Is there a gap in a qubit chain with the move 001 ↔ 100?

Each site of an infinite chain has the states |0⟩, |1⟩, and H = Σhᵢ, where hᵢ acts on 3 consecutive sites as P₁ + (1/2)P₂, with orthogonal projectors on
P₁: 3|001⟩ + 2|100⟩
P₂: the span of |010⟩, |111⟩
Bound Δ, the infimum of the positive spectrum over all finite defects and domain walls between zero-energy states.

All bounds are rounded outwards (lower ones down, upper ones up). The percentage width comes from the printed bounds, as does the percentage after “at least”, which is rounded down.

The moves conserve the count N(1). Up to period 3, the repeating patterns on which no term acts are 0 and 011.

Upper bounds. H maps a finite defect in such patterns only to other shapes and positions of it, and any positive level among these is at least Δ (z is the Bloch phase per step, tried at ±1). A search of hundreds of defects for low levels gave these examples:
- …000 1 000… only hops, in steps of 2. On it 26H = 39 + 12z + 12z⁻¹. At z = −1 this is 15/26.
- …110110 0 011011… and …101101 00 101101… form a closed class, which travels in steps of 3. On it 13H = [[13,6+6z⁻¹], [6+6z,26]]. At z = 1 the lowest level is (39 − √745)/26 ≤ 0.4503.
- …110110 000… reaches more than 1000 shapes. Keeping 3, 10, 40, 200, 1000 of them, always adding the narrowest neighbour (widths up to 4, 8, 11, 15, 19), and minimizing ⟨H²⟩/⟨H⟩, which ignores zero modes, gives Δ ≤ 0.265, 0.1901, 0.18656, 0.18650, 0.18650.

On 4 sites, h₁+h₂ splits the strings on which it acts into connected classes:
0001 0100: [[18,12], [12,21]]/26, characteristic polynomial 26x² − 39x + 9, eigenvalues (39 − 3√65)/52, (39 + 3√65)/52
0010 1000: [[31,12], [12,8]]/26, characteristic polynomial 26x² − 39x + 4, eigenvalues (39 − √1105)/52, (39 + √1105)/52
0011 1001 1100: [[9,6,0], [6,13,6], [0,6,4]]/13, eigenvalues 0, 7/13, 19/13
0101 (and 3 more with this spectrum): 1/2
1111: 1

On 5 sites, h₁+h₂+h₃ has these classes:
00001 00100 10000 (and 2 more with this spectrum): [[18,12,0], [12,39,12], [0,12,8]]/26, characteristic polynomial 338x³ − 845x² + 435x − 36, eigenvalues 0.102, 0.570, 1.83
00010 01000: [[31,12], [12,21]]/26, eigenvalues 1/2, 3/2
00101 10001 10100: [[31,12,0], [12,26,12], [0,12,21]]/26, characteristic polynomial (x − 1)(676x² − 1352x + 363), eigenvalues (26 − √313)/26, 1, (26 + √313)/26
00111 10011 11001 11100: [[31,12,0,0], [12,26,12,0], [0,12,26,12], [0,0,12,21]]/26, characteristic polynomial 676x⁴ − 2704x³ + 3599x² − 1790x + 255, eigenvalues 0.235, 0.698, 1.30, 1.76
01010 (and 2 more with this spectrum): 1
01011 (and 5 more with this spectrum): 1/2
11111: 3/2

Lower bounds. Let εₘ be the least nonzero level of m consecutive terms with open ends. Terms more than 2 apart commute, so their products are ≥ 0, and ‖h‖ ≤ 1. Squaring the block and adding its translates, as Knabe did, then gives Δ ≥ (mεₘ − 2²)/(m − 2), which no length below makes positive. More flexibly, a semidefinite program makes Σᵢⱼhᵢhⱼ/(m − |i − j|) − γΣhᵢ/m + Y⊗1 − 1⊗Y ≥ 0 on the block, where Y acts on the excited states of m − 1 terms, within each class of strings that they connect. Over all translates Y cancels and only distant products are missing, so H² ≥ γH and Δ ≥ γ.
m | largest matrix | εₘ ≥ | in the class of | unknowns in Y | γ | seconds
3 | 4 | 0.1022 | 00001 | 14 | fails (≈ −0.45) | 0.02
4 | 6 | 0.1042 | 000011 | 47 | 0.113 | 0.08
5 | 10 | 0.1100 | 0011011 | 124 | 0.145 | 0.2
6 | 15 | 0.1140 | 00011011 | 327 | 0.1790 | 0.4
7 | 21 | 0.1143 | 001011011 | 874 | 0.1824 | 0.9
8 | 35 | 0.1143 | 0011011011 | 2375 | 0.18558 | 4
9 | 56 | 0.1144 | 00011011011 | 6554 | 0.18616 | 35

What mattered at m = 7. Each version of that inequality is limited by a worst block state (uncertified), whose products at distance 0, 1, … add up to about the best γ, in units of its energy. With Y = 0 it has ≈0, 1, ≈0, 4, 57, 1, 37% of its energy on successive terms, whereas Y forces equal shares.
version | % of its energy in the leading parts of h | products by distance | γ
Y = 0 | P₂: 58, P₁: 42 | 0.712, −0.027, −0.807, 0.017, ≈0, ≈0, ≈0 | none
no products beyond distance 2 | P₂: 57, P₁: 43 | 0.715, −0.315, −0.510 | none
full | P₁: 61, P₂: 39 | 0.805, −0.359, −0.502, 0.182, 0.038, 0.016, 0.003 | 0.1824

So 0.18616 ≤ Δ ≤ 0.18650, a width of 0.18% of the upper bound. The level ε₉ ≤ 0.1145, with <1, ≈0, <1, 2, ≈0, 5, 63, <1, 30% of its energy on successive terms, lies at least 38% below Δ: the ends put it inside the bulk gap.